Lattice gas on a chain with the infinite-range repulsion 216/r³

Each site of an infinite chain holds at most one classical particle, and every pair at distance r costs V(r) = 216/r³. Bound the least energy per site, E₀, over all configurations of density θ = 4/15, 3/11, 4/13, 5/13 or 7/15.

Bounds, including those on the terms of a sum, are rounded outwards (lower ones down, upper ones up). Values marked “about” are rounded to the nearest, and percentages come from the printed numbers.

Number the particles along the chain. The distance from one to its k-th successor is an integer with mean k/θ. If a potential U is convex, Jensen's inequality says that it costs least when that distance takes only the two nearest integers. Summing over k gives Hubbard's lower bound. Here V is convex, with second differences 170, 115/8, 2.978, …, so take U = V.

At θ = 4/15, k = 1 to 4 cost at least (U(3) + 3U(4))/4 = 4.53125, (U(7) + U(8))/2 ≥ 0.52580, (3U(11) + U(12))/4 ≥ 0.15296 and U(15) = 0.064 per particle. Each further 4 in k adds 15 to the distances, and all those terms add at least 0.10012. The sum, times θ, gives E₀ ≥ 1.4331. Particles at ⌊k/θ⌋ repeat 100100010001000 and have just these distances, so they are a ground state, and the same series, rounded up, gives E₀ ≤ 1.4332. Allowing real distances k/θ would give about 1.3130, which is 8.4% below that, and keeping only k = 1 would give 1.2083, or 16% below. The bound has a kink in θ wherever k/θ is an integer r, so the chemical potential jumps by Σ r[V(r−1) − 2V(r) + V(r+1)], here over r = 15, 30, …, which is about 0.0560.

At θ = 3/11, k = 1 to 3 cost at least (U(3) + 2U(4))/3 ≥ 4.91666, (2U(7) + U(8))/3 ≥ 0.56045 and U(11) ≥ 0.16228 per particle. Each further 3 in k adds 11 to the distances, and all those terms add at least 0.17598. The sum, times θ, gives E₀ ≥ 1.5860. Particles at ⌊k/θ⌋ repeat 10010001000 and have just these distances, so they are a ground state, and the same series, rounded up, gives E₀ ≤ 1.5861. Allowing real distances k/θ would give about 1.4365, which is 9.4% below that, and keeping only k = 1 would give 1.3409, or 15% below. The jump in chemical potential is a sum over r = 11, 22, …, which is about 0.195.

At θ = 4/13, k = 1 to 4 cost at least (3U(3) + U(4))/4 = 6.84375, (U(6) + U(7))/2 ≥ 0.81486, (U(9) + 3U(10))/4 ≥ 0.23607 and U(13) ≥ 0.09831 per particle. Each further 4 in k adds 13 to the distances, and all those terms add at least 0.15388. The sum, times θ, gives E₀ ≥ 2.5067. Particles at ⌊k/θ⌋ repeat 1001001001000 and have just these distances, so they are a ground state, and the same series, rounded up, gives E₀ ≤ 2.5068. Allowing real distances k/θ would give about 2.3273, which is 7.2% below that, and keeping only k = 1 would give 2.1057, or 16% below. The jump in chemical potential is a sum over r = 13, 26, …, which is about 0.0996.

At θ = 5/13, k = 1 to 5 cost at least (2U(2) + 3U(3))/5 = 15.6, (4U(5) + U(6))/5 = 1.5824, (U(7) + 4U(8))/5 ≥ 0.46344, (3U(10) + 2U(11))/5 ≥ 0.19451 and U(13) ≥ 0.09831 per particle. Each further 5 in k adds 13 to the distances, and all those terms add at least 0.20206. The sum, times θ, gives E₀ ≥ 6.9772. Particles at ⌊k/θ⌋ repeat 1010010100100 and have just these distances, so they are a ground state, and the same series, rounded up, gives E₀ ≤ 6.9773. Allowing real distances k/θ would give about 5.6818, which is 19% below that, and keeping only k = 1 would give 6.0000, or 14% below. The jump in chemical potential is a sum over r = 13, 26, …, which is about 0.0996.

At θ = 7/15, k = 1 to 7 cost at least (6U(2) + U(3))/7 ≥ 24.2857, (5U(4) + 2U(5))/7 ≥ 2.9044, (4U(6) + 3U(7))/7 ≥ 0.8413, (3U(8) + 4U(9))/7 ≥ 0.3501, (2U(10) + 5U(11))/7 ≥ 0.1776, (U(12) + 6U(13))/7 ≥ 0.1021 and U(15) = 0.064 per particle. Each further 7 in k adds 15 to the distances, and all those terms add at least 0.1946. The sum, times θ, gives E₀ ≥ 13.495. Particles at ⌊k/θ⌋ repeat 101010101010100 and have just these distances, so they are a ground state, and the same series, rounded up, gives E₀ ≤ 13.496. Allowing real distances k/θ would give about 12.314, which is 8.8% below that, and keeping only k = 1 would give 11.333, or 16% below. The jump in chemical potential is a sum over r = 15, 30, …, which is about 0.0560.